³⁴Si in the d5/2–s1/2–d3/2 shell model with a surface delta force, spin 2

³⁴Si is modelled as six protons outside an inert ²⁸O core, in the finite basis of the orbits 0d5/2, 1s1/2 and 0d3/2 at ε = 0, 3.5 and 6 MeV. They interact only through the surface delta force −4πA δ(Ω₁₂), with all radial integrals set to 1 and A = 0.7 MeV. Bound E, the lowest of the 33 levels with spin I = 2.

After allowing for any numerical error, bounds are rounded outwards (lower ones down, upper ones up). Gaps come from the printed numbers.

Diagonal elements of the interaction V, in MeV:
d5/2–d5/2, J = 0, 2, 4: −2.10, −0.48, −0.20
d5/2–s1/2, J = 2, 3: −0.84, 0
d5/2–d3/2, J = 1…4: 0, −0.24, 0, −0.80
s1/2–s1/2, J = 0: −0.70
s1/2–d3/2, J = 1, 2: 0, −0.56
d3/2–d3/2, J = 0, 2: −1.40, −0.28
Between J = 0 pairs in d5/2, s1/2, d3/2, V ≈ [−2.10, −1.21, −1.71; −1.21, −0.70, −0.99; −1.71, −0.99, −1.40].

Average over all determinants of (d5/2)⁶. Pair counts times means of the unrounded V are 15·(−0.420) for d5/2–d5/2. With Σε = 0, this centroid, taken without regard to spin, is −6.30.

H is the sum over 15 pairs of V + (ε₁ + ε₂)/5, whose lowest eigenvalues are at least −3.420 (J = 0), −1.558 (J = 2), −0.401 (J = 4) and 0.277 (J = 2). So E ≥ 15·(−3.420) ≥ −51.30. By Yang's bound one pair state holds at most 6·8/(2·12) = 2 pairs, so filling the multiplets gives E ≥ 2·(−3.420) + 10·(−1.558) + 3·(−0.401) ≥ −23.63.

Minimizing ⟨H⟩ over two-body density matrices that obey necessary conditions gives a lower bound. Coupled to good angular momentum, the matrix has 30 entries, with ⟨I²⟩ = 6 (which fixes the spin only on average). D, Q and G require ⟨O†O⟩ ≥ 0 for O = aa, a†a† and a†a, and T1 and T2 require ⟨O†O + OO†⟩ ≥ 0 for a†a†a† and a†a†a, in blocks labelled by the rank of O. Where a row's optimum clearly violates a block not yet imposed, one is named.
conditions | blocks, largest size | E ≥ | gap | violated eigenvalue | time
D | 5, 5 | −24.18 | 493% | G(1): −2.0 | 10 ms
DQ | 10, 5 | −23.40 | 475% | G(1): −2.0 | 20 ms
DG | 11, 8 | −6.45 | 71% | Q(0): −0.12 | 30 ms
DQG | 16, 8 | −5.98 | 60% | T2(1/2): −0.049 | 30 ms
+T1 | 22, 10 | −5.77 | 55% | T2(1/2): −0.026 | 40 ms
+T2 | 29, 32 | −5.64 | 52% | – | 0.1 s
From above, diagonalization (109 states, 10 ms) gives −3.47. So −5.64 ≤ E ≤ −3.47 MeV, with the lower bound from the +T2 row, whose own certificate isn't printed. Gaps to that upper bound are shares of 4.20 MeV, the depth of V's lowest eigenvalue.

In the trial state, the DQG certificate's squares make up its gap of 2.51 MeV (G 89%, Q 9%, D 2%). Of its 6 G blocks, these matter most. Listed, from unrounded values, are the lowest eigenvalue at the DQ optimum, the MeV lost if the block is dropped, its squares' value in the trial state, and the main transitions in its leading square.
block | eigenvalue | loss | value | transitions
(1) | −2.00 | 2.1 | 1.33 | 50% d3/2→d5/2, 24% d3/2→d3/2, 21% d5/2→d5/2
(2) | −1.13 | 0.33 | 0.46 | 68% d3/2→d5/2, 19% s1/2→d5/2, 4% s1/2→d3/2
(3) | −1.13 | 0.056 | 0.45 | 96% d5/2→d5/2

The orbits' occupations (uncertified), and the number of pairs in the fullest J = 0 state:
optimum | d5/2 | s1/2 | d3/2 | pairs
DQ | 3.00 | 1.00 | 2.00 | 7.80
DQG | 5.57 | 0.18 | 0.25 | 1.02
+T1 | 5.51 | 0.22 | 0.28 | 1.07
+T2 | 5.53 | 0.24 | 0.24 | 0.99
diagonalization | 4.90 | 1.02 | 0.07 | 0.67

The lowest level of each of these spins, with the same H, has these two lower bounds and upper bound:
I | DQG | +T2 | E ≤
0 | −7.19 | −7.05 | −7.04
2 | −5.98 | −5.64 | −3.47
4 | −3.06 | −2.17 | −0.64
6 | 1.61 | 3.58 | 3.73
Above the I = 0 level, I = 2 lies at 1.40 to 3.58, I = 4 lies at 4.87 to 6.41 and I = 6 lies at 10.62 to 10.78 MeV. A mixture of the I = 0 and 6 trial states has the same ⟨I²⟩ as I = 2 and an energy of at most −5.50, so no further positivity condition could lift that spin's bound above that energy.